Electron capture from hydrogen (n = 1) into Mn²⁴⁺ (n = 13)

An electron in ℝ³ has H = −½Δ − 25/r_A − 1/r_B in atomic units, with A and B fixed R apart. In ξ = (r_A+r_B)/R and η = (r_B−r_A)/R, the level 13qσ of MnH²⁵⁺ has axial angular momentum m = 0, no node in ξ and 12 nodes in η, and 14rσ has one more in η (the names are those of the united atom). How close do their energies E come for 15 ≤ R ≤ 20?

Bounds are rounded outwards (lower ones down, upper ones up). Percentages and the tables' bounds on the gap come from the printed numbers.

A's n = 13 parabolic state with n₁ = 0, n₂ = 12 has E ≈ −1.849 − 1/R − 234/(25R²) − 94.10/R³, and B's n = 1 state with n₂ = 0 has E ≈ −1/2 − 25/R. To order 1/R these uncertified curves meet at 24/(228/169) = 17.8, and with all their terms at 17.1. Their combinations have 12 + 0 = 12 or 13 nodes in η.

With E = −2p²/R², 2r_Ar_B(H−E) is the sum of X = −∂(ξ²−1)∂ + p²(ξ²−1) − 26Rξ on ξ > 1 and Y = −∂(1−η²)∂ + p²(1−η²) − 24Rη on |η| < 1. Both levels use X's lowest eigenvalue α, with Y's 13th or 14th β. Those never coincide, so 13qσ and 14rσ can't cross. As α + β grows with p and vanishes at a level, the level is above a trial energy exactly when α + β > 0 there. On Laguerre and Legendre series, X and Y are diagonal plus a sum of squares. Dropping the squares beyond a cut gives exact floors under α and β, and zeroing the coefficients beyond it gives ceilings.
At R = 17.2 and p = 17.1, 13qσ has α ≤ −428 and β ≤ 426, so α + β ≤ −2, and 14rσ has α ≥ −428.4 and β ≥ 429.3, so α + β ≥ 0.9. In Y, 292.4(1−η²) − 412.8η crests at η = −0.71 with the value 438.1, 12.1 above 13qσ's β ≈ 426.0, so the electron has to tunnel from B to A.

At 17.2, cuts at N Laguerre and L Legendre terms give:
N | L | 13qσ | 14rσ | apart by at least | time
3 | 21 | [−7.29, −1.80] | [−5.30, −1.56] | overlap | 20 ms
3 | 24 | [−4.67, −1.96] | [−3.68, −1.76] | overlap | 20 ms
3 | 27 | [−2.72, −1.97] | [−2.31, −1.89] | overlap | 20 ms
4 | 30 | [−2.031, −1.994] | [−1.967, −1.949] | 0.027 | 20 ms
4 | 33 | [−2.0033, −2.0017] | [−1.9571, −1.9555] | 0.0446 | 20 ms
5 | 36 | [−2.0021, −2.0020] | [−1.9558, −1.9557] | 0.0462 | 20 ms

From 15 to 20 the two trade places. The last column has each one's probability (uncertified) of being on B's side of the crest in Y's potential.
R | 13qσ | 14rσ | gap ≤ | on B
15 | [−2.20, −2.19] | [−2.01, −2.00] | 0.20 | 0.78, 0.17
16.5 | [−2.050, −2.049] | [−1.983, −1.982] | 0.068 | 0.64, 0.30
17.2 | [−2.00201, −2.00200] | [−1.95572, −1.95571] | 0.0463 | 0.27, 0.67
17.7 | [−1.984, −1.983] | [−1.924, −1.923] | 0.061 | 0.07, 0.86
19 | [−1.97, −1.96] | [−1.83, −1.82] | 0.15 | <0.01, 0.92
20 | [−1.95, −1.94] | [−1.77, −1.76] | 0.19 | <0.01, 0.90

A table says nothing between its rows, but the product RE falls as R grows, by the virial theorem. So on a stretch [x, y] the gap is at least (y × 14rσ's floor at y − x × 13qσ's ceiling at x)/y. For instance,
on [18.6, 20], (18.6×1.96 − 20×1.77)/20 ≥ 0.0528;
on [17.92, 18.6], (17.92×1.978 − 18.6×1.859)/18.6 ≥ 0.0466;
on [17.56, 17.92], (17.56×1.987 − 17.92×1.909)/17.92 ≥ 0.0380;
on [17.33, 17.56], (17.33×1.996 − 17.56×1.934)/17.56 ≥ 0.0358;
on [17.14, 17.33], (17.14×2.005 − 17.33×1.949)/17.33 ≥ 0.0340;
on [16.94, 17.14], (16.94×2.016 − 17.14×1.959)/17.14 ≥ 0.0334;
on [16.14, 16.66], (16.14×2.081 − 16.66×1.978)/16.66 ≥ 0.0380;
on [15, 16.14], (15×2.191 − 16.14×1.991)/16.14 ≥ 0.0452.
9 stretches prove a gap of at least 0.0300, 21 stretches (0.6 s) prove 0.0430, and 44 stretches (1.2 s) prove 0.0455. So the least gap is in [0.0455, 0.0463], which fixes it to 1.8%; its top end is 9.3% of hydrogen's n = 1 binding energy.

The slopes of the two series differ by 24/R² − 18.7/R³ − 282/R⁴ = 0.0742 at R = 17.2. With that, Landau–Zener theory (no bound) gives even odds of capture in one passage at the radial speed π(0.0463)²/(2 ln 2 × 0.0742) = 0.065.